Weighted clusters for the spin-1/2 Heisenberg model on a bond-depleted checkerboard lattice, J = (1, 1)

Spins 1/2 sit on an infinite checkerboard lattice with 1/2 of its bonds removed. Its 2D cell has four sites (A, B1, B2, C), and B1(1,0) is B1 shifted by (1,0) cells. Each cell's six bonds form two symmetry classes:
class 1, J₁ = 1: A–B1, A–B1(1,0), A–B2, A–B2(1,0) (making one-dimensional strands)
class 2, J₂ = 1: A–C, A–C(0,1) (making chains)
H = Σ J Sᵢ·Sⱼ counts each bond once, with ħ = 1. Bound the ground-state energy per site, e.

Bounds are rounded outwards (lower ones down, upper ones up), and a tiny safety margin can shift even round values. Unless stated otherwise, gaps and percentages come from the printed numbers.

Let c₁, c₂ be the means of ⟨S·S⟩ over each class. Then e = c₁ + 0.5 c₂. Adding angular momenta shows 4c₁ + 2c₂ ≥ −2 on a six-arm star (A, B1, B2, C, B1(1,0), B2(1,0), C(0,1)). Multiplying by 0.25 gives e ≥ −0.5000.

Any state bounds e from above. These repeat a unit along the given cell vectors, perhaps with commuting or disjoint gates on top, so that interval arithmetic can evaluate them on the infinite lattice.
optimized unit | repeated by | e ≤
four unentangled spins | (1,0) (0,1) | −0.375 + 10⁻⁶
four spins with 6 commuting gates exp(−iθSᶻSᶻ), one a bond, in local axes | (1,0) (0,1) | −0.4801
one 16-site cluster | (3,−1) (1,1) | −0.4616
one 16-site cluster joined by three 4-site gates | (3,−1) (1,1) | −0.4871

For Anderson's cluster bound, spread one cell's total couplings, 4 for c₁ and 2 for c₂, over the matching terms in a cluster, to make an operator W. Averaged over its symmetry copies, ⟨W⟩ = 4e in the ground state, so e ≥ λ/4 for its lowest eigenvalue λ. The weights can be tuned, and other terms added with weights that cancel over equivalent places, since neither changes that average. These are six of 50 clusters tried with tuned weights, each the best trade-off of bound and simplicity in its size range, except V, picked as a weaker contrast:
I, A with four of its six neighbours: A, B1, B1(1,0), B2, C
II, A with its six neighbours and one further site: A, B1, B1(1,0), B2, B2(1,0), C, C(0,1), A(−1,0)
III, A with its six neighbours and four further sites: A, C, C(0,1), A(0,1), A(0,−1), C(0,−1), C(0,2), B1, B2, B1(1,0), B2(1,0)
IV, a class-1 bond with its six neighbours and five further sites: A, B1, A(−1,0), B2, B1(1,0), C(0,1), B2(1,0), C, A(1,0), C(−1,1), B1(−1,0), B2(−1,0), C(−1,0)
V, C with its two neighbours and ten further sites: C, A, A(0,−1), B2, B1(0,−1), B2(1,0), B1(1,−1), A(1,0), A(−1,0), A(1,−1), A(−1,−1), C(1,0), C(−1,0)
VI, A with its six neighbours and eight further sites: A, C, C(0,1), B1, B2, B1(1,0), B2(1,0), A(1,0), A(−1,0), B1(−1,0), B2(−1,0), B1(2,0), B2(2,0), A(2,0), A(−2,0)

The table has certified lower bounds on e, with the number of free weights in brackets. The gap is from a row's best bound to the best trial state's energy, relative to that energy's magnitude, 0.4871.
cluster | sites | bonds by class | equal weights | tuned weights | added pair terms | added four-site terms | gap | seconds
I | 5 | 3+1 | −0.5716 | −0.5716 (2) | −0.5716 (3) | −0.5716 (4) | 17% | <0.1
II | 8 | 6+2 | −0.5457 | −0.5001 (2) | −0.5001 (5) | −0.5001 (29) | 2.7% | 0.3
III | 11 | 4+6 | −0.5654 | −0.5000 (2) | −0.4978 (4) | −0.4977 (10) | 2.2% | 0.5
IV | 13 | 10+4 | −0.5234 | −0.4961 (5) | −0.4933 (23) | not run | 1.3% | 2
V | 13 | 8+6 | −0.6405 | −0.6052 (2) | −0.5929 (6) | not run | 22% | 0.9
VI | 15 | 16+2 | −0.5860 | −0.4994 (3) | −0.4950 (11) | not run | 1.6% | 17
On IV, tuned weights close 75% of the gap from −0.5234 and added pair terms 7.7%. The 11 sites of III beat the 13 of V by 0.0952.

Number the sites of IV from 1 to 13. Each row's terms share its weight evenly.
for | terms | equal weight | mean in a ground state of that W | tuned weight
c₁ | 1–2, 1–4 | 0.8 | −0.300 | 1.1
c₁ | 1–5, 1–7 | 0.8 | −0.283 | 1
c₁ | 2–3, 3–4 | 0.8 | −0.302 | 1
c₁ | 3–11, 3–12 | 0.8 | −0.320 | 0.9
c₁ | 5–9, 7–9 | 0.8 | −0.489 | 0
c₂ | 1–6, 1–8 | 1 | −0.372 | 1
c₂ | 3–10, 3–13 | 1 | −0.367 | 1
Equal weights let c₁ be −0.489 on 5–9 but −0.283 on the equivalent 1–5. Tuning gives these two terms the weights 0 and 0.50, and both means become −0.326 in a mixture of the tuned W's lowest states. For total Sᶻ = 5/2, 7/2, 9/2, 11/2, 13/2, W's lowest levels are −1.9850, −1.9850, −1.9850, −0.3714, 1.5000, and no other sector goes below the least of them. With these rounded weights, interval Cholesky factorization proves W ≥ −1.9850, so e ≥ −0.4963. The table's −0.4961 comes from a separate certificate, with the weights tuned to seven decimals.

That optimum still tells apart operators that the lattice makes equivalent. Added terms equalize the sets (a) and (b) in turn, each the best of up to four tried, using five of the 18 further free weights.
set | added terms | mean just before its turn | weight
(a) | S·S on 2–6, 4–8 | 0.240 | 0.38
(a) | S·S on 2–10, 4–13 | 0.240 | −1.21
(a) | S·S on 5–6, 7–8 | 0.250 | 0.57
(a) | S·S on 10–11, 12–13 | 0.250 | 0.26
(b) | S·S on 1–11, 1–12 | −0.185 | 0.11
(b) | S·S on 2–9, 4–9 | −0.282 | −0.06
(b) | S·S on 3–5, 3–7 | −0.185 | −0.05
The seven earlier weights are now 1.72, 1.55, 0.37, 0.31, 0.05, 1.67, 0.33. With this rounding, W ≥ −1.9744, so e ≥ −0.4936, a gain of 0.0027. With unrounded weights, the two steps bring 86% and 14% of the gain. The table's −0.4933 comes from a separate certificate, with all 23 free weights tuned to seven decimals.

The best lower bound is the table's entry for IV with added pair terms, whose certificate isn't printed. So −0.4933 ≤ e ≤ −0.4871, which is 0.1121 to 0.1183 below the unentangled state's −0.375. Quantum Monte Carlo on 880 sites at temperature 1/40 gives an uncertified −0.4878 ± 0.0001, 89% of the way from the lower bound to the upper.
uncertified mean | optimum of cluster IV | best trial state | difference × coefficient in e
c₁ | −0.3217 | −0.3282 | −0.0065
c₂ | −0.3431 | −0.3178 | 0.0127
The last column adds up to 0.0062, which is cluster IV's gap.

Retuning cluster IV, without added terms, at other values of J₂ gives these bounds, beside its uncertified means:
J₂ | e ≥ | c₁ | c₂
0.25 | −0.3908 | −0.36 | −0.21
0.5 | −0.4202 | −0.35 | −0.26
0.75 | −0.4557 | −0.34 | −0.31
1.25 | −0.5404 | −0.31 | −0.37
1.5 | −0.5878 | −0.30 | −0.39
2 | −0.6897 | −0.27 | −0.42
Used as a trial state at another J₂, the original ground state has energy e + (0.5 c₂)(J₂ − 1), which can't be below that row's bound. Since e ≤ −0.4871, J₂ = 1.5 gives c₂ ≥ (−0.5878 + 0.4871)/0.25 ≥ −0.403 and J₂ = 0.5 gives c₂ ≤ (−0.4202 + 0.4871)/(−0.25) ≤ −0.267.